A strict-correlation bound on the ground state of two electrons hopping on 7 sites of a simple cubic lattice

A finite lattice model has two spin-polarized electrons, at most one per site. The sites are A (1,0,0), B (0,1,0), C (1,1,0), D (2,1,0), E (1,2,0), F (2,1,1), G (1,2,1). The Coulomb pair energy 36/r is rounded to w = 36, 25, 21, 18, 16 at squared distances r² = 1, 2, 3, 4, 5. A trap 7r² around C gives the rounded site energies v = A 7, B 7, C 0, D 7, E 7, F 14, G 14. With n_i counting the particles on site i, the Hamiltonian is Ĥ = T + Σ v_i n_i + W, where W is the total repulsion and T hops with amplitude −t = −2 along the bonds AC, BC, CD, CE, DF, EG. E₀ is its lowest eigenvalue.

Bounds are rounded outwards (lower ones down, upper ones up). Gaps come from the printed numbers.

The pair energies are
   B  C  D  E  F  G
A 25 36 25 18 21 16
B    36 18 25 16 21
C       36 36 25 25
D          25 36 21
E             21 36
F                25

Upper bounds. Without hopping, a best configuration (list of occupied sites) is AE, with repulsion 18 and site energy 14, so E₀ ≤ 32. A trial vector from diagonalizing 21 states gives E₀ ≤ 30.54, with ⟨n⟩ = A 0.47, B 0.47, C 0.08, D 0.43, E 0.43, F 0.06, G 0.06. Gaps are relative to the 1.46 that hopping gains.

Lower bounds. For any potential u, Ĥ = (T + Σ (v_i + u_i) n_i) + (W − Σ u_i n_i). The first part describes free fermions, and is at least the sum of its lowest filled levels, which are rounded down here. The second is classical, and is at least its minimum over the 21 configurations.
1. Take u = 0. The filled levels sum to −1.84 + 6.46 = 4.62. The classical minimum is 16, at AG (tied with BF). So E₀ ≥ 20.62 (gap 679%).
2. Take u = −v, which leaves bare hopping. The filled levels sum to −4.28 − 2.00 = −6.28. The classical minimum is 18 + 14 = 32, at AE (tied with BD). So E₀ ≥ 25.72 (gap 330%).
3. Take the mean field of the trial occupations, Σ_{j≠i} w_ij ⟨n_j⟩, rounded and shifted: u = (0, 0, 33, 2, 2, 10, 10). The filled levels sum to 6.64 + 7.00 = 13.64. The classical minimum is 25 − 43 = −18, at CF (tied with CG). So E₀ ≥ −4.36 (gap 2390%).
4. Maximize over u, which is Kohn–Sham theory with the strictly correlated functional, and round: u = (3.8, 3.8, 15.8, 5, 5, 0, 0). The filled levels sum to 8.73 + 10.76 = 19.49. The classical minimum is 18 − 8.8 = 9.2, at AE (tied with BD, CF and CG). So E₀ ≥ 28.69 (gap 127%).

Before u is rounded, mixtures of the free ground states and of the classical minima share one density, A 0.39, B 0.39, C 0.23, D 0.39, E 0.39, F 0.11, G 0.11 (uncertified; rounding makes them total 2.01). The gap of 1.85 has two sources: the trial vector lies 1.08 above step 4's sum of levels and 0.77 above its classical minimum. Eight of the vector's likeliest configurations are
configuration | repulsion W | Σu | W − Σu above its minimum | probability
AE | 18 | 8.8 | 0 | 0.404
BD | 18 | 8.8 | 0 | 0.404
AG | 16 | 3.8 | 3 | 0.052
BF | 16 | 3.8 | 3 | 0.052
CD | 36 | 20.8 | 6 | 0.017
CE | 36 | 20.8 | 6 | 0.017
AC | 36 | 19.6 | 7.2 | 0.012
BC | 36 | 19.6 | 7.2 | 0.012

Changing the hopping, with u optimized anew and each gap relative to that hopping's gain:
t | E₀ ≥, with u = 0 | E₀ ≥, best u | E₀ ≤ | gap
1 | 22.3 | 30.923 | 31.623 | 186%
2 | 20.6 | 28.69 | 30.54 | 127%
8 | 4.3 | 12.23 | 15.08 | 17%
20 | −32.5 | −24.95 | −22.07 | 5.3%
80 | −220.1 | −212.86 | −209.98 | 1.2%